Thermal correlation of the spin-½ compass–Heisenberg model on the triangular lattice at T = 40

The infinite triangular lattice has a site at each integer (x,y). Sites that differ by (1,0) share a bond of type 1, that differ by (0,1) share a bond of type 2, and those that differ by (1,−1) share a bond of type 3. Each site has Pauli matrices X, Y, Z, and H is the sum of −5 XᵢXⱼ − YᵢYⱼ − ZᵢZⱼ over bonds of type 1, −XᵢXⱼ − 5 YᵢYⱼ − ZᵢZⱼ over bonds of type 2 and −XᵢXⱼ − YᵢYⱼ − 5 ZᵢZⱼ over bonds of type 3. Bound ⟨X₁X₂⟩, where spin 1 is on the site at (0,0) and spin 2 is on the site at (1,0), in any equilibrium state at temperature T = 40 that has all of H's symmetries.

Bounds are rounded outwards (lower ones down, upper ones up), unless marked "about". Gaps come from the printed numbers.

In equilibrium no local operator a can lower the free energy, which gives the energy–entropy balance ⟨a†[H,a]⟩/T ≥ ⟨a†a⟩ ln(⟨a†a⟩/⟨aa†⟩). The right side is convex, and so at least its tangent (1 + t)⟨a†a⟩ − c⟨aa†⟩ whenever c ≥ eᵗ.

Number the nearby sites 3 = (−1,0), 4 = (0,1), 5 = (0,−1), 6 = (1,−1), 7 = (−1,1), 8 = (2,0), 9 = (1,1), 10 = (2,−1). Then [H, X₁] = 2iZ₁Y₂ + 2iZ₁Y₃ − 2iY₁Z₂ − 2iY₁Z₃ + 10iZ₁Y₄ + 10iZ₁Y₅ − 2iY₁Z₄ − 2iY₁Z₅ + 2iZ₁Y₆ + 2iZ₁Y₇ − 10iY₁Z₆ − 10iY₁Z₇ and [H, Z₁] = 10iY₁X₂ + 10iY₁X₃ − 2iX₁Y₂ − 2iX₁Y₃ + 2iY₁X₄ + 2iY₁X₅ − 10iX₁Y₄ − 10iX₁Y₅ + 2iY₁X₆ + 2iY₁X₇ − 2iX₁Y₆ − 2iX₁Y₇, and so on. Symmetry, with complex conjugation, reduces the averages needed below to m₁ = ⟨X₁X₂⟩, m₂ = ⟨Z₁Z₂⟩, m₃ = ⟨X₂X₅⟩, m₄ = ⟨X₂X₃⟩, m₅ = ⟨Z₂Z₃⟩ and m₆ = ⟨Z₂Z₅⟩. Each inequality is scaled to whole numbers.

For a lower bound:
a = −Y₁Y₂ + Z₁Z₂ has ⟨a†a⟩ = 2 + 2m₁, ⟨aa†⟩ = 2 + 2m₁ and ⟨a†[H,a]⟩ = 120m₁ + 72m₂ + 16m₃ + 40m₄, and with t = 0, c = 1 gives 15m₁ + 9m₂ + 2m₃ + 5m₄ ≥ 0.
a = −iY₂ + X₁Z₂ − iY₁ has ⟨a†a⟩ = 3 − 2m₁ + 4m₂, ⟨aa†⟩ = 3 + 2m₁ and ⟨a†[H,a]⟩ = −16 + 160m₁ + 36m₂ + 12m₃ − 20m₄ + 4m₅ + 4m₆, and with t = 1/8, c = 17/15 gives −45 + 1022m₁ − 432m₂ + 36m₃ − 60m₄ + 12m₅ + 12m₆ ≥ 0.
a = −iY₂ + X₁Z₂ + iY₁ − Z₁X₂ has ⟨a†a⟩ = 4 − 4m₁ − 8m₂, ⟨aa†⟩ = 4 + 4m₁ and ⟨a†[H,a]⟩ = −48 + 232m₁ + 80m₂ − 96m₃ − 40m₄ − 16m₅ − 16m₆, and with t = −1/8, c = 23/26 gives −151 + 1669m₁ + 1170m₂ − 312m₃ − 130m₄ − 52m₅ − 52m₆ ≥ 0.
Added with weights 157, 9, 2, these make −707 + 14891m₁ − 135m₂ + 14m₃ − 15m₄ + 4m₅ + 4m₆ ≥ 0. As no m exceeds 1 in size, m₁ ≥ 535/14891, about 0.036.

For an upper bound:
a = −iY₂ − X₁Z₂ − iY₁ − Z₁X₂ has ⟨a†a⟩ = 4 + 4m₁, ⟨aa†⟩ = 4 − 4m₁ + 8m₂ and ⟨a†[H,a]⟩ = 32 + 232m₁ + 96m₂ + 16m₃ + 40m₄, and with t = 1, c = 11/4 gives 19 − 66m₁ + 122m₂ + 2m₃ + 5m₄ ≥ 0.
a = −iY₂ − X₁Z₂ + iY₁ + Z₁X₂ has ⟨a†a⟩ = 4 + 4m₁, ⟨aa†⟩ = 4 − 4m₁ − 8m₂ and ⟨a†[H,a]⟩ = 48 + 248m₁ + 96m₂ + 16m₃ + 40m₄, and with t = 1, c = 11/4 gives 21 − 64m₁ − 98m₂ + 2m₃ + 5m₄ ≥ 0.
Added with weights 4, 5, these make 181 − 584m₁ − 2m₂ + 18m₃ + 45m₄ ≥ 0. As no m exceeds 1 in size, m₁ ≤ 123/292, about 0.421.

Imposing this for every a on k connected sites, at 12 equally spaced t up to ±0.6875, with stationarity and positive density matrices on k + 1 sites, is a semidefinite program. Gaps are relative to a 14-site cluster's uncertified 0.12.
k | shapes of k sites | unknown averages | m₁ ≥ | m₁ ≤ | gap | time
1 | 1 | 2 | −0.253 | 1.000 | 1044% | 0.05 s
2 | 1 | 6 | 0.050 | 0.376 | 272% | 0.08 s
3 | 3 | 102 | 0.077 | 0.216 | 116% | 3 s

At k = 3, the range is [−0.574, 0.561] without the balance inequalities, [0.077, 0.533] with only the negative t, [0.070, 0.216] with only the positive t, and [0.076, 0.220] with four t up to ±0.5625. Leaving out stationarity changes neither end by as much as 0.001. At other temperatures, with the t spaced to suit, it is [0.027, 0.037] at T = 160, [0.048, 0.084] at T = 80, [0.100, 0.484] at T = 20 and [0.100, 0.561] at T = 10.